Random pinning in a harmonic sawtooth chain: the zero-point energy

Atoms of mass 1 on the infinite sawtooth chain (a base chain of A sites, with a tip B joined to both ends of each base bond) have one displacement x each. An A site (1/2 of all) has 2 tip bonds and 2 base bonds, and a B site has 2 tip bonds. A bond costs ½K(x_i − x_j)², with K = 4 (tip) and 1 (base), and each site has a tether 2x². Independently, with probability 1/5, each tether has its stiffness multiplied by 16.
Bound the quantum ground-state energy per atom, e, with ħ = 1.

Bounds and ranges, including those in percent, are rounded outwards (lower ends down, upper ends up). Gaps and other percentages come from the printed bounds.

Let ξ = 1 or 16 be the factor on a tether's stiffness, so that ξ_k = ⟨ξᵏ⟩ = 4, 52, 820, 13108. With D the force-constant matrix in mass-weighted coordinates, e = ½ tr √D per atom. This is 1.749002 to 1.749003 if every ξ = 1, and 4.268553 to 4.268554 if every ξ = 16. It is jointly concave in the ξ's and, as a trace norm, jointly convex in their square roots. By Jensen's inequality, the uniform crystal with ξ = 4 gives e ≤ 2.483, and that with ξ = 2.56 = ⟨√ξ⟩² gives e ≥ 2.165. Raising one ξ lowers D^(−1/2), and with it the slope of e in any other, so e is also concave in the probability. Two pure domains thus give e ≥ 4/5 × 1.749002 + 1/5 × 4.268553 ≥ 2.252.

At most μ₀ = 1 mode per atom can have ω > 0. The moments μ_k = tr Dᵏ per atom are sums over closed walks on the atoms. Staying has the weight (10 + 4ξ)/m on A and (8 + 4ξ)/m on B, and stepping along a bond −K/m. Using one tether j times brings a factor ξ_j:
μ₁ = 9 + 4ξ₁ = 25
μ₂ = 115 + 72ξ₁ + 16ξ₂ = 1235
μ₃ = 1602 + 1380ξ₁ + 432ξ₂ + 64ξ₃ = 82066
μ₄ = 23139 + 25632ξ₁ + 9984ξ₂ + 1056ξ₁² + 2304ξ₃ + 256ξ₄ = 5906659

Now 2e sums ω over the modes, and μ_k sums ω²ᵏ. By Hölder's inequality, e ≤ ½√(μ₀μ₁) ≤ 2.5000 and e ≥ ½√(μ₁³/μ₂) ≥ 1.7784. Polynomials that are nonnegative for ω ≥ 0 and have no odd power beyond ω, summed over the modes, do better:
(ω − 4)²(ω − 8)²(ω² + 24ω + 176) = ω⁶ − 192ω⁴ + 19200ω² − 110592ω + 180224 ≥ 0, so 221184e ≤ 180224μ₀ + 19200μ₁ − 192μ₂ + μ₃, or e ≤ 2.2840.
ω(ω − 4)²(ω − 9)²(205ω³ + 5330ω² + 48109ω + 158184) = 205ω⁸ − 41066ω⁶ + 2758285ω⁴ − 85710960ω² + 205006464ω ≥ 0, so 410012928e ≥ 85710960μ₁ − 2758285μ₂ + 41066μ₃ − 205μ₄, or e ≥ 2.1841.

Such polynomials with n double roots need the moments up to μ_2n, and the best roots are Gauss nodes. The moments are exact, from an expansion in the fluctuations of ξ with the listed number of terms.
n | μ_2n/μ_(2n−1) | terms | e ≥ | e ≤ | gap/upper bound | seconds from n − 1 to n
2 | 72.0 | 30 | 2.204 | 2.277 | 3.2% | 0.003
3 | 73.8 | 80 | 2.231 | 2.262 | 1.4% | 0.003
4 | 74.1 | 194 | 2.2547 | 2.2595 | 0.21% | 0.003
5 | 74.3 | 443 | 2.25664 | 2.25900 | 0.10% | 0.004
6 | 74.5 | 978 | 2.25848 | 2.25890 | 0.019% | 0.006
8 | 74.8 | 4390 | 2.258826 | 2.258866 | 0.0018% | 0.03
10 | 75.1 | 18451 | 2.258860 | 2.258864 | 0.00018% | 0.1
In all, 2.258860 ≤ e ≤ 2.258864.

The random mixture lies 0.263% to 0.265% above two pure domains. At other probabilities, with n = 15:
probability | μ₁ | μ₂ | e ≥ | e ≤ | excess over domains
0.1 | 19 | 719 | 2.004358 | 2.004359 | 0.169% to 0.171%
0.25 | 28 | 1493 | 2.385809 | 2.385810 | 0.290% to 0.291%
0.5 | 43 | 2783 | 3.017660 | 3.017661 | 0.295% to 0.296%
0.75 | 58 | 4073 | 3.645090 | 3.645091 | 0.176% to 0.177%
0.9 | 67 | 4847 | 4.019618 | 4.019619 | 0.075% to 0.076%